10 particles with the Coulomb repulsion 1/r in a periodic 2D cell

10 identical classical particles lie in a periodic cell of area 10, which is a 1 : √2 rectangle. They and their images interact by v(r) = 1/r, in a uniform neutralizing background. Enclose e₀, the least value of the energy per particle e.

Bounds, including those on the frustration, are rounded outwards (lower ones down, upper ones up). Gaps come from the printed bounds.

The edges are 2.659, 3.761, and the wave exp(2πik·x) with indices (n₁ n₂) has k² = q/14.142, where q = 2n₁² + n₂². Take Ewald's split v = s + w with s = erfc(√π r)/r, and let a hat denote the Fourier transform. Then e = b + ½ Σ s(r) + ½ Σ m ŵ(k). The first sum is over a particle's partners and images, averaged over particles, and the second over k ≠ 0, with m = |Σ exp(2πik·x)|²/100. The constant is b = [−ŝ(0) − w(0)]/2 = −2. Both sums are nonnegative, and a particle's own images give 9.92×10⁻¹², so e₀ ≥ −2.0000.

A Bravais lattice fits if its reciprocal basis has integer indices with determinant ±10. The best found are:
basis | q | first three r (partners) | ½ Σ s | ½ Σ m ŵ | e, at most
(2 −2) (1 4) | 12, 18 | 0.921 (2), 1.128 (2), 1.247 (2) | 0.02834 | 0.02834 | −1.9433
(2 2) (2 −3) | 12, 17 | 0.921 (2), 1.096 (2), 1.33 (2) | 0.02893 | 0.02893 | −1.9421
(1 3) (3 −1) | 11, 19 | 0.882 (2), 1.159 (2), 1.303 (2) | 0.03473 | 0.03473 | −1.9305
(2 1) (2 −4) | 9, 24 | 0.798 (2), 1.303 (2), 1.33 (2) | 0.05863 | 0.05863 | −1.8827
The best of 304 numerical descents is lower by 0.0019. Its fractional coordinates are about (0 0), (0 0.34), (0.3 0.54), (0.3 0.79), (0.37 0.04), (0.37 0.29), (0.67 0.5), (0.67 0.84), (0.72 0.17), (0.95 0.67). A particle's nearest partners average 0.4 at 0.94, 1.2 at 0.97, 0.8 at 1.01, 0.8 at 1.04, 0.4 at 1.06 and 0.8 at 1.11, and its verified energy gives e₀ ≤ −1.9452.

Following Delsarte and Yudin, move a function g(x) = Σ g_k cos(2πk·x)/10 from the first sum to the second. Both stay nonnegative if g lies below s summed over images and g_k ≥ −ŵ(k), and the bound rises by [g₀ − g(0)]/2. Linear programs find g, and Taylor bounds on boxes prove the inequality. Gaps are relative to the 0.0548 between b and the upper bound. Unused waves have g_k = 0, so their ½ Σ m ŵ is dropped, which is listed for the best trial on the same scale. The relaxed (dual) optimum can give an unused wave an impossible m ≤ −0.002, and the first with k² < 5.5 is named.
q up to | waves | lower bound | gap | dropped | violated | seconds
4 | 10 | −1.9917 | 85% | 50% | m(1 2) = −0.50 | 0.1
9 | 22 | −1.9797 | 63% | 41% | m(1 3) = −0.063 | 0.1
12 | 30 | −1.9737 | 52% | 21% | m(3 2) = −0.28 | 0.1
27 | 64 | −1.9566 | 21% | under 0.1% | m(2 5) = −0.37 | 0.2
44 | 100 | −1.9556 | 19% | under 0.1% | m(5 0) = −0.17 | 0.4
68 | 154 | −1.9556 | 19% | under 0.1% | m(6 1) = −0.039 | 0.2
So −1.9556 ≤ e₀ ≤ −1.9452.

Some waves of the best certificate, with m averaged over those related by symmetry (uncertified; 0 means zero within the solvers' tolerance):
indices | number | q | k | ŵ | ŵ + g_k | m, relaxed | m, trial
(0 1) | 2 | 1 | 0.266 | 1.90 | 1.87 | 0 | 0
(1 0) | 2 | 2 | 0.376 | 0.920 | 0.887 | 0 | 0.00089
(1 1) | 4 | 3 | 0.461 | 0.539 | 0.500 | 0 | 0.00095
(0 2) | 2 | 4 | 0.532 | 0.343 | 0.303 | 0 | 0.0001
(1 2) | 4 | 6 | 0.651 | 0.157 | 0.111 | 0 | 0.0018
(2 0) | 2 | 8 | 0.752 | 0.0790 | 0.0325 | 0 | 0.039
(0 3) | 2 | 9 | 0.798 | 0.0571 | 0.0263 | 0 | 0
(2 1) | 4 | 9 | 0.798 | 0.0571 | 0.0181 | 0 | 0.012
(1 3) | 4 | 11 | 0.882 | 0.0307 | 0.00013 | 0 | 0.16
(2 2) | 4 | 12 | 0.921 | 0.0227 | 0 | 0.24 | 0.019
(0 4) | 2 | 16 | 1.064 | 0.00721 | 0 | 0.35 | 0.14
(2 3) | 4 | 17 | 1.096 | 0.00546 | 0 | 0.32 | 0.46
(1 4) | 4 | 18 | 1.128 | 0.00415 | 0 | 0.35 | 0.20
(3 0) | 2 | 18 | 1.128 | 0.00415 | 0 | 0.093 | 0.63
(3 1) | 4 | 19 | 1.159 | 0.00316 | 0 | 0.33 | 0.13
(3 2) | 4 | 22 | 1.247 | 0.00142 | 0 | 0.14 | 0.012
(2 4) | 4 | 24 | 1.303 | 0.000839 | 0.0049 | 0 | 0.055
Over all waves, and from unrounded values, the trial's ½ Σ (ŵ + g_k) m is 53% of the gap, with 12% from (2 0), and its pairs' s − g is the rest.

The infinite triangular crystal has e = −1.9605. This cell provably frustrates it, by between 0.0049 and 0.016 per particle.